The magnetization curve of the spin-(½, 1, ½, ½, ½) Heisenberg Lieb ladder

Each cell n ∈ ℤ has spins aₙ, bₙ, cₙ, dₙ and fₙ of lengths ½, 1, ½, ½ and ½ (ħ = 1), and

H = H₀ − h Sᶻ_total, with H₀ = Σₙ [aₙ·dₙ + dₙ·aₙ₊₁ + cₙ·fₙ + fₙ·cₙ₊₁ + aₙ·bₙ + bₙ·cₙ].

Bound M, the ground state's Sᶻ per cell, for h ≥ 0.

Bounds on energies, M and h are rounded outwards (lower ones down, upper ones up). Widths come from the printed bounds.

Let e(h) be the ground-state energy per cell. At h = 1.5, the translates of

K = a₂·d₂ + d₁·a₂ + c₁·f₁ + f₁·c₂ + a₂·b₂ + b₂·c₂ − 1.5 aᶻ₂ − 1.5 bᶻ₂ − 0.5 cᶻ₁ − cᶻ₂ − 0.75 dᶻ₁ − 0.75 dᶻ₂ − 1.5 fᶻ₁

add up to H. The lowest sectors of K begin at −3.810 for total Sᶻ = 0 (50 states), −4.602 for 1 (41), −4.552 for 2 (22) and −3.805 for 3 (7). So e(1.5) ≥ −4.602.

Below, L ≤ e comes in the same way from clusters of up to ten spins, with optimized weights. These are separate certificates, which are not printed, and L(1.5) = −4.427 improves on the bound from K. A matrix-product state with ⟨H₀⟩ ≤ ε and magnetization m (both rounded safely) gives e ≤ U = ε − hm, rounded up. Reversing all spins shows that M ≥ 0 for h > 0. A ground state at h is a trial state at h′, so (h′ − h)M ≤ U(h) − L(h′), and the best h′ on each side gives the last column. A cluster certificate proves M = 3 for h > 3.001.

h | ε | m | U | L | proved M
0 | −2.8828 | 1 | −2.8828 | −2.947 | within ±1.03
0.25 | −2.8828 | 1 | −3.1328 | −3.175 | 0.74 to 1.04
0.5 | −2.8828 | 1 | −3.3828 | −3.421 | 0.87 to 1.05
0.75 | −2.8828 | 1 | −3.6328 | −3.67 | 0.91 to 1.06
1 | −2.8828 | 1 | −3.8828 | −3.92 | 0.94 to 1.09
1.25 | −2.8828 | 1 | −4.1328 | −4.172 | 0.95 to 1.13
1.5 | −2.8828 | 1 | −4.3828 | −4.427 | 0.96 to 1.26
1.75 | −2.5541 | 1.1938 | −4.6432 | −4.697 | 0.97 to 1.56
2 | −2.0895 | 1.4422 | −4.9739 | −5.043 | 1.10 to 1.79
2.25 | −1.5167 | 1.7111 | −5.3666 | −5.419 | 1.33 to 2.04
2.5 | −0.8387 | 2 | −5.8387 | −5.883 | 1.67 to 2.19
2.75 | −0.0589 | 2.2908 | −6.3586 | −6.385 | 1.90 to 2.57
3 | 2 | 2.99999 | −6.99997 | −7.00001 | 2.45 to 3
3.25 | 2 | 3 | −7.75 | −7.75 | 3

The trial energy −2.8828 − h exceeds L(0) by at most 0.0642 and L(1.75) by at most 0.0642, so 1 − 0.0642/h ≤ M ≤ 1 + 0.0642/(1.75 − h) in between. For 0.375 ≤ h ≤ 1.125, this keeps M within 0.82 to 1.11, where 1 is 1/3 of saturation. The trial state at h = 0 has, averaged over n, ⟨aᶻₙ⟩ = −0.306, ⟨bᶻₙ⟩ = 0.784, ⟨cᶻₙ⟩ = −0.306, ⟨dᶻₙ⟩ = 0.414, ⟨fᶻₙ⟩ = 0.414, ⟨aₙ·dₙ⟩ = −0.345, ⟨dₙ·aₙ₊₁⟩ = −0.345, ⟨cₙ·fₙ⟩ = −0.345, ⟨fₙ·cₙ₊₁⟩ = −0.345, ⟨aₙ·bₙ⟩ = −0.751 and ⟨bₙ·cₙ⟩ = −0.751.

At h = 0.75, the rows 0.25 and 1.5 give (−3.175 + 3.6328)/0.5 ≤ M ≤ (−3.6328 + 4.427)/0.75. That interval depends on the cluster (a run of sites in the order a₁, b₁, c₁, d₁, f₁, a₂, …) as follows.

best of up to three clusters of each length, by the sum of both L | L(0.25) | L(1.5) | M(0.75) | width, as a part of saturation | time
d₁…f₂ | −3.237 | −4.695 | 0.79 to 1.42 | 21% | 0.06 s
c₁…f₂ | −3.207 | −4.561 | 0.85 to 1.24 | 13% | 0.2 s
c₁…a₃ | −3.179 | −4.431 | 0.90 to 1.07 | 5.7% | 0.2 s
first table (up to 10 spins) | −3.175 | −4.427 | 0.91 to 1.06 | 5.0% | 0.6 s

The rounded table can't prove an exactly flat plateau, but it limits how wide one can be. A state of magnetization M has ⟨H₀⟩ ≥ L + hM for every row of the first table. To be a ground state it must lie at or below every trial energy, which is possible only between the fields listed here for chosen values of M.

M | ⟨H₀⟩ ≥ | lowest h | highest h
0 | −2.947 | 0 | (−2.8828 + 2.947)/1 ≤ 0.07
1 | −2.92 | 0 | (−2.0895 + 2.92)/(1.4422 − 1) ≤ 1.88
2 | −0.883 | (−0.883 + 1.5167)/(2 − 1.7111) ≥ 2.19 | (−0.0589 + 0.883)/(2.2908 − 2) ≤ 2.84